Josephson array at offset charge 1/5 on the plaquette square lattice: moment bootstrap

On the infinite plaquette square lattice (disjoint 2×2 plaquettes, joined by link bonds), each site has a phase θ and an integer charge n = −i∂/∂θ. A site has 2 plaquette bonds and 2 link bonds. With ν = n − 1/5 and θ_ij = θ_i − θ_j,
H = ½ Σ ν_i² − (1/8) Σ_plaquette cos θ_ij − (1/16) Σ_link cos θ_ij.
Bound the ground-state energy per site, e.

Bounds and proved ranges are rounded outwards (lower ends down, upper ends up). Gaps come from the rounded bounds.

A first lower bound is an uncertainty relation. Let C + iS = (1/8) Σ_plaquette exp i(θ − θ_j) + (1/16) Σ_link exp i(θ − θ_j) around a site, so that C² + S² ≤ 9/64. For A = ν − i(0.8)S, A†A ≥ 0 reads ν² ≥ 0.8C − 0.64S². A site's energy is at least ½ν² − ½C ≥ 0.32C² − 0.1C − 0.045, so e ≥ −0.053. Using instead ν² ≥ 0.04 and C ≤ 3/8 gives −0.1675.

Trial states give the upper bounds 0.02 from mean-field theory, which has n = 0; 0.01206 from a product of clusters of 4 sites. A pair gas starts from n = 0 everywhere, with energy 0.02. Exciting a bond to the normalized first-order correction to its two sites costs Δ = 1, with matrix element τ = 0.08839 and 0.04419 on plaquette and link bonds. Let ψ be the square root of a distribution that excites disjoint bonds with weight y² each, y = 0.086 and 0.043. As ψ ≥ 0 and no off-diagonal element of H is positive, other hops can be dropped, and a bond that is excited with probability w adds at most w(Δ − 2τ/y). The monomer–dimer recursion gives w ≥ 0.007184 and 0.001786. With 1 and 1 bonds per site that adds at most −0.00946, so e ≤ 0.01054.

The bootstrap works with the moments of a large periodic lattice's ground state, which stays a ground state when averaged over the space group, complex conjugation and the global phase. Let 1 be a neighbour of site 0 across a plaquette bond and 2 be a neighbour across a link bond, with a prime for another such neighbour, and average over the choices. Products are Weyl-ordered. Then
e = ½⟨ν²⟩ − (1/8)⟨cos(θ₀ − θ₁)⟩ − (1/16)⟨cos(θ₀ − θ₂)⟩.
Minimizing this under constraints that the ground state obeys gives a lower bound. For any operators O, the matrix ⟨O†O′⟩ is positive (positivity), and ⟨[H, O]⟩ = 0 (stationarity). As no O can lower the energy, the matrix G(O, O′) = ½⟨O†[H, O′] + O′†[H, O]⟩ is positive too (stability). For example,
⟨[H, ν₀ exp i(θ₀ − θ₁)]⟩ = −1/16 − (1/16)⟨cos(θ₁ − θ₁′)⟩ − (1/16)⟨cos(θ₁ − θ₂)⟩ − ⟨ν₀ν₁ cos(θ₀ − θ₁)⟩ + ⟨ν₀² cos(θ₀ − θ₁)⟩ + (1/16)⟨cos(2θ₀ − 2θ₁)⟩ + (1/16)⟨cos(2θ₀ − θ₁ − θ₁′)⟩ + (1/16)⟨cos(2θ₀ − θ₁ − θ₂)⟩ = 0
⟨[H, ν₀ exp i(θ₀ − θ₂)]⟩ = −1/32 − (1/8)⟨cos(θ₁ − θ₂)⟩ − (1/32)⟨cos(θ₂ − θ₂′)⟩ − ⟨ν₀ν₂ cos(θ₀ − θ₂)⟩ + ⟨ν₀² cos(θ₀ − θ₂)⟩ + (1/32)⟨cos(2θ₀ − 2θ₂)⟩ + (1/8)⟨cos(2θ₀ − θ₁ − θ₂)⟩ + (1/32)⟨cos(2θ₀ − θ₂ − θ₂′)⟩ = 0
G(exp(iθ), exp(iθ)) = 1/2 + ⟨ν⟩
G(exp(−iθ), exp(−iθ)) = 1/2 − ⟨ν⟩
G(exp i(θ₀ − θ₁), exp i(θ₀ − θ₁)) = 1

The first rung is positivity for the operators 1, ν₀, and ν_j and exp ±iθ_0j for the 4 neighbours j of site 0. Later rungs add stationarity and stability, which grow with the moments in use, and these groups of operators (not counting any that the first rung has):
phases (25 operators): exp iθ within three steps
far (32 operators): ν and exp iθ_ij on bonds with an end within one step
two-step (28 operators): exp iθ_ik for two-step paths ijk that contain site 0
doubles (44 operators): exp 2iθ_ij on bonds at site 0, and exp ±i(θ_ji + θ_jk) for paths ijk that contain site 0
kicks (52 operators): exp iθ_i times 1, ν_i, ν_j or exp iθ_ij, and adjoints, on the same bonds
currents (16 operators): ν_i exp ±iθ_ij there
integers: ⟨O†N(N − 1)O′⟩ is positive for phase factors O, as N = n₀ or n₀ + n_j is a whole number
Each dual certificate is checked in interval arithmetic. Its residual is controlled by a priori bounds from ⟨ν²⟩ ≤ 0.42, which holds because e is at most the energy of n = 0.

Each row keeps the earlier constraints. Where there was a choice, the first column shows the gap that each candidate would leave, and the best was taken. Gaps to 0.01054 are relative to the best trial state's gain over the state n = 0, which is 0.02 − 0.01054 = 0.00946.
gap if added | added | moments | largest matrix | e ≥ | gap | seconds (other candidates excluded)
– | first rung | 28 | 14 | −0.03799 | 513% | 0.02
phases 513%, far 479%, two-step 390%, doubles 362%, kicks 279%, currents 282%, integers 355%, stationarity 513%, stability 513% | kicks | 115 | 26 | −0.01587 | 279% | 0.03
phases 279%, far 279%, two-step 274%, doubles 279%, currents 279%, integers 87%, stationarity 273%, stability 279% | integers | 194 | 26 | 0.00234 | 87% | 0.1
phases 86%, far 87%, two-step 81%, doubles 85%, currents 79%, stationarity 80%, stability 87% | currents | 198 | 30 | 0.00302 | 79% | 0.1
phases 79%, far 70%, two-step 50%, doubles 63%, stationarity 71%, stability 79% | two-step | 632 | 58 | 0.00584 | 50% | 0.5
phases 50%, far 47%, doubles 36%, stationarity 43%, stability 50% | doubles | 1069 | 102 | 0.00710 | 36% | 2
phases 36%, far 34%, stationarity 30%, stability 36% | stationarity | 1069 | 102 | 0.00773 | 30% | 1
phases 30%, far 28%, stability 30% | far | 1506 | 134 | 0.00790 | 28% | 3
phases 28%, stability 28% | phases | 1573 | 134 | 0.00790 | 28% | 4
– | stability | 1822 | 134 | 0.00790 | 28% | 4
The last rung has 132 stationarity equations. Its gap is 232% without integers, 63% without currents, 46% without two-step, 40% without doubles, 34% without stationarity, 30% without far and still 28% without any one of phases, kicks or stability.

Some optimal moments of the first and last rungs follow. They are uncertified, and quantities at an optimum use their unrounded values. Extremizing a moment on the last rung, with the energy held below the best trial state's, proves a range for it. A dash marks a first-rung moment that isn't in e.
moment | first rung | last rung | proved range
⟨ν⟩ | – | −0.191 | −0.210 to −0.140
⟨ν²⟩ | 0.059 | 0.078 | 0.056 to 0.113
⟨cos(θ₀ − θ₁)⟩ | 0.36 | 0.18 | 0.11 to 0.27
⟨cos(θ₀ − θ₂)⟩ | 0.35 | 0.13 | 0.03 to 0.23
⟨ν₀ν₁⟩ | – | 0.024 | −0.007 to 0.036
⟨cos(2θ₀ − 2θ₁)⟩ | – | 0.0003 | −0.017 to 0.031
The bounds leave open whether the mean charge ⟨n⟩ = ⟨ν⟩ + 1/5 is exactly 0. In all, 0.00790 ≤ e ≤ 0.01054. Fitted to the last rung's moments, the operator A ≈ ν₀ + 0.19 − 0.15i Σ_plaquette sin θ_0j − 0.086i Σ_link sin θ_0j + 0.0098i Σ_plaquette sin 2θ_0j + 0.0059i Σ_link sin 2θ_0j has ⟨A†A⟩ = 0.0035 before rounding, against 0.078 for its first term alone, so its square is a nearly tight constraint.

With kicks, integers, currents, two-step and doubles added, at other Josephson couplings:
factor | e ≥ | trial state's e | ⟨ν⟩
1/4 | 0.0193822 | 0.0193909 | −0.20004 to −0.19990
1/2 | 0.01742 | 0.01758 | −0.2006 to −0.1978
2 | −0.058 | −0.029 | −0.27 to 0.17
4 | −0.261 | −0.222 | −0.28 to 0.27